Making a bootstrap see the offset charge of a loop of three Josephson junctions

Superconducting islands 1 and 2 and the ground, 0, are joined by the junctions 1–0, 1–2 and 2–0. A junction of the default area, 1, has capacitance C and Josephson energy 0.25, in units of e²/2C. H = 4(n − g)ᵀc⁻¹(n − g) + V, where c is the capacitance matrix in units of C, nⱼ = −i ∂/∂φⱼ counts Cooper pairs, with no cut-off, the offset charges are g = (0.3, 0.5), and
  V = −0.25 cos φ₁ − 0.25 cos φ₂ − 0.25 cos(φ₁ − φ₂).
Bound the ground energy E₀.

Bounds, including those on the charging energy, ε and the shift, are rounded outwards (lower ones down, upper ones up). Gaps and percentages come from the printed numbers.

Here c = [2, −1; −1, 2], so the charging energy at g = 0 is (8n₁² + 8n₁n₂ + 8n₂²)/3. With the offsets it is (200n₁² + 200n₁n₂ + 200n₂² − 220n₁ − 260n₂ + 98)/75. With uⱼ = exp(iφⱼ), n − g has the same commutators as n, so squares alone can't prove more than the ground energy at g = 0. But charges are integers, which makes each of these products P nonnegative:
  n₁(n₁ − 1), n₂(n₂ − 1), (n₁ + n₂)(n₁ + n₂ − 1), (n₁ − n₂)(n₁ − n₂ + 1)

Subtracting
  0.5n₁(n₁ − 1) + 1.4n₂(n₂ − 1) + 0.2(n₁ + n₂)(n₁ + n₂ − 1)
leaves the charging energy (295n₁² + 340n₁n₂ + 160n₂² − 335n₁ − 280n₂ + 196)/150, which is at least 0.4695 for all real n. Its offset can only raise the energy, so E₀ ≥ 0.4695 + min ε, where ε is the local energy of any exp F under (59n₁² + 68n₁n₂ + 32n₂²)/30 + V. Take
  F = 0.1 cos φ₁ + 0.22 cos φ₂ + 0.29 cos(φ₁ − φ₂)
  ∂₁F = −0.1 sin φ₁ − 0.29 sin(φ₁ − φ₂)
  ∂₂F = −0.22 sin φ₂ + 0.29 sin(φ₁ − φ₂)
  ε = (−40731 − 29448 cos φ₁ − 23700 cos φ₂ + 5900 cos 2φ₁ + 14960 cos(φ₁ + φ₂) − 31560 cos(φ₁ − φ₂) + 15488 cos 2φ₂ + 14500 cos(2φ₁ − φ₂) − 2552 cos(φ₁ − 2φ₂) + 19343 cos(2φ₁ − 2φ₂))/600000
A sum of squares proves ε ≥ −0.19, so E₀ ≥ 0.2795. On the charge states (−1, 1), (0, 0), (0, 1), (1, 0), (1, 1),
  H = [3.44, −0.125, −0.125, 0, 0; −0.125, 98/75, −0.125, −0.125, 0; −0.125, −0.125, 38/75, −0.125, −0.125; 0, −0.125, −0.125, 1.04, −0.125; 0, 0, −0.125, −0.125, 218/75],
and the vector (0.05, 0.19, 1, 0.26, 0.06) gives E₀ ≤ 0.4367.

Level L imposes ⟨O†O⟩ ≥ 0 on products of up to L of V's exponentials, or up to L − 1 and one charge, and ⟨O†PO⟩ ≥ 0 on products of up to L − 1. The duals are checked exactly. The gap is the distance to the best upper bound, relative to the shift E₀(g) − E₀(0) ≈ 0.467.

L | free moments | lower bound without P | with P | gap | seconds
1 | 20 | −0.08 | 0.30 | 0.27 | 0.03
2 | 98 | −0.0386 | 0.4271 | 0.0028 | 0.4
3 | 248 | −0.0383351 | 0.4283948 | 1.2×10⁻⁵ | 8

A trial state with all |nⱼ| ≤ 15 gives E₀ ≤ 0.4284004. At g = 0, the last bound without P and a similar trial state put E₀(0) in [−0.0383351, −0.0383345], so the shift lies in [0.4667293, 0.4667355].

kept at level 2 (selected cases) | lower bound | part of the full gain
no P | −0.0386 | 0%
only ⟨P⟩ ≥ 0 | 0.3768 | 89.2%
only single islands' P | 0.4164 | 97.7%
only P = n₁(n₁ − 1) | 0.1338 | 37.0%
only P = n₂(n₂ − 1) | 0.3788 | 89.6%
only P = (n₁ + n₂)(n₁ + n₂ − 1) | 0.0385 | 16.6%
everything | 0.4271 | 100%

The last optimum without P has ⟨n⟩ = g, and its least ⟨P⟩ is ⟨n₂(n₂ − 1)⟩ = −0.24, which no integer charge allows.

As the first offset varies:

g₁ | E₀, from level 2 and a trial state
0 | [0.48589, 0.48674]
0.1 | [0.4590, 0.4601]
0.2 | [0.4271, 0.4285]
0.4 | [0.4590, 0.4601]